The one-dimensional soft-Coulomb model of [H–He–H–H–H]²⁺

Four electrons on a continuous line repel by w(r) = 1/√(r² + 0.5625), in atomic units. Fixed nuclei of charges 1, 2, 1, 1 and 1 at x = −5, −2.5, 0, 2.5 and 5 attract each with v(x) = −1/√((x + 5)² + 0.5625) − 2/√((x + 2.5)² + 0.5625) − 1/√(x² + 0.5625) − 1/√((x − 2.5)² + 0.5625) − 1/√((x − 5)² + 0.5625). E is the lowest singlet, and E′ the second singlet. Nuclear repulsion is not included.

Bounds, including those on v, orbital energies and Onsager's cost, are rounded outwards (lower ones down, upper ones up). Gaps and the percentage recovered come from the printed numbers.

Cutting the line at ±12 with Neumann conditions can only lower E, and v ≥ −0.563 outside. With one, two, three or four electrons out there, their repulsion dropped and the rest bounded as below, the energy is at least −7.148 − 0.563 = −7.711, −5.329 − 2 × 0.563 = −6.455, −3.073 − 3 × 0.563 = −4.762 or −4 × 0.563 = −2.252. So a lower bound for |x| < 12 holds on the whole line, up to −7.711.

At the nuclei, v(−5) = −4/3 − 2/√6.8125 − 1/√25.5625 − 1/√56.8125 − 1/√100.5625 = −2.530, v(−2.5) = −1/√6.8125 − 8/3 − 1/√6.8125 − 1/√25.5625 − 1/√56.8125 = −3.763, v(0) = −1/√25.5625 − 2/√6.8125 − 4/3 − 1/√6.8125 − 1/√25.5625 = −2.878, v(2.5) = −1/√56.8125 − 2/√25.5625 − 1/√6.8125 − 4/3 − 1/√6.8125 = −2.628 and v(5) = −1/√100.5625 − 2/√56.8125 − 1/√25.5625 − 1/√6.8125 − 4/3 = −2.279. Inside the cuts, orbitals 1 to 6 have energies of at least −3.073, −2.484, −2.225, −2.056, −1.787, −1.540. Dropping w gives E ≥ −2 × 3.073 − 2 × 2.484 = −11.114.

Onsager: w is positive definite, so the four electrons with countercharges 0.5, 1.3, 0.7, 0.7 and 0.4 at −5, −2.5, 0, 2.5 and 5 have energy ≥ 0, self-terms included. In place of their repulsion, v becomes −0.5/√((x + 5)² + 0.5625) − 0.7/√((x + 2.5)² + 0.5625) − 0.3/√(x² + 0.5625) − 0.3/√((x − 2.5)² + 0.5625) − 0.6/√((x − 5)² + 0.5625), at a cost of ½(4 + 0.5² + 1.3² + 0.7² + 0.7² + 0.4²)w(0) + 2.33w(2.5) + 1.54w(5) + 0.87w(7.5) + 0.2w(10) ≤ 6.053. The new levels inside the cuts give E ≥ −2 × 1.066 − 2 × 0.868 − 6.053 = −9.921, recovering 45% of w's effect (about 2.66).

A preliminary trial state gives E ≤ −8.44. Bazley's inequality w ≥ P[P(w + c)⁻¹P]⁻¹P − c holds for any projection P and shift c > 0. If P keeps the orbital products with energy under the cutoff −8.44 + 6c, all others stay at or above −8.44, and a finite matrix gives the bound. Projected singly, the pairs in the orbitals (1,1,2,2), even or odd under exchange, would trade means for harmonic means:
pair | number | ⟨w⟩ | 1/⟨1/(w + 0.1)⟩ − 0.1
(1,1) even | 1 | 0.920 | 0.806
(1,2) odd | 3 | 0.494 − 0.078 ≈ 0.416 | 0.359
(1,2) even | 1 | 0.494 + 0.078 ≈ 0.572 | 0.435
(2,2) even | 1 | 0.665 | 0.480
First order is about −11.114 + 0.920 + 3 × 0.416 + 0.572 + 0.665 ≈ −7.709. The cutoff −7.84 keeps 242 singlets and gives −8.473. The best trial state's main configurations in the first eight orbitals have these uncertified weights.
orbitals | energy | in that matrix's lowest state | in the best trial state
(1,1,2,3) | −2 × 3.073 − 2.484 − 2.225 = −10.855 | 0.2884 | 0.2816
(1,1,2,4) | −2 × 3.073 − 2.484 − 2.056 = −10.686 | 0.2366 | 0.2330
(1,1,2,2) | −2 × 3.073 − 2 × 2.484 = −11.114 | 0.1659 | 0.1629
(1,1,2,5) | −2 × 3.073 − 2.484 − 1.787 = −10.417 | 0.1065 | 0.1028
(1,2,3,4) | −3.073 − 2.484 − 2.225 − 2.056 = −9.838 | 0.0312 | 0.0348
(1,2,2,3) | −3.073 − 2 × 2.484 − 2.225 = −10.266 | 0.0237 | 0.0239
(1,1,3,6) | −2 × 3.073 − 2.225 − 1.540 = −9.911 | 0.0185 | 0.0191
all others | – | 0.1292 | 0.1419

Rayleigh–Ritz with walls at ±12 gives upper bounds, and gaps are relative to w's effect, 2.66.
c | cutoff | Neumann states | lower | upper | gap | time
0.1 | −7.84 | 242 | −8.473 | −8.451 | 0.83% | 0.12 s
0.3 | −6.64 | 749 | −8.4624 | −8.4546 | 0.29% | 0.42 s
So −8.4624 ≤ E ≤ −8.4546. The trial state has ⟨Σw⟩ ≈ 2.14 and largest natural occupations 1.955, 1.686, 0.283, 0.047, with 0.4019, 1.5626, 0.7444, 0.7535 and 0.5376 electrons nearest to x = −5, −2.5, 0, 2.5 and 5.

The same method encloses the other state.
state | bound without w (inside the cuts) | main orbitals and weight | lower | upper | minus E
second singlet | −10.855 | (1,1,3,3), 41% | −8.2671 | −8.2592 | [0.1875, 0.2032]

Moving the five nuclei gives:
spacings | nuclear repulsion | that plus E | E′ − E
1.5, 1.5, 1.5, 1.5 | 6w(1.5) + 4w(3) + 3w(4.5) + w(6) = 5.6942 | [−4.945, −4.933] | [0.419, 0.443]
2, 2, 2, 2 | 6w(2) + 4w(4) + 3w(6) + w(8) = 4.4125 | [−4.9620, −4.9535] | [0.2735, 0.2911]
2.5, 2.5, 2.5, 2.5 | 6w(2.5) + 4w(5) + 3w(7.5) + w(10) = 3.58767 | [−4.8748, −4.8669] | [0.1875, 0.2032]
3, 3, 3, 3 | 6w(3) + 4w(6) + 3w(9) + w(12) = 3.0172 | [−4.781, −4.767] | [0.125, 0.155]
4, 4, 4, 4 | 6w(4) + 4w(8) + 3w(12) + w(16) = 2.2841 | [−4.645, −4.624] | [0.056, 0.103]
So along this path the total has a local minimum between (1.5, 1.5, 1.5, 1.5) and (2.5, 2.5, 2.5, 2.5).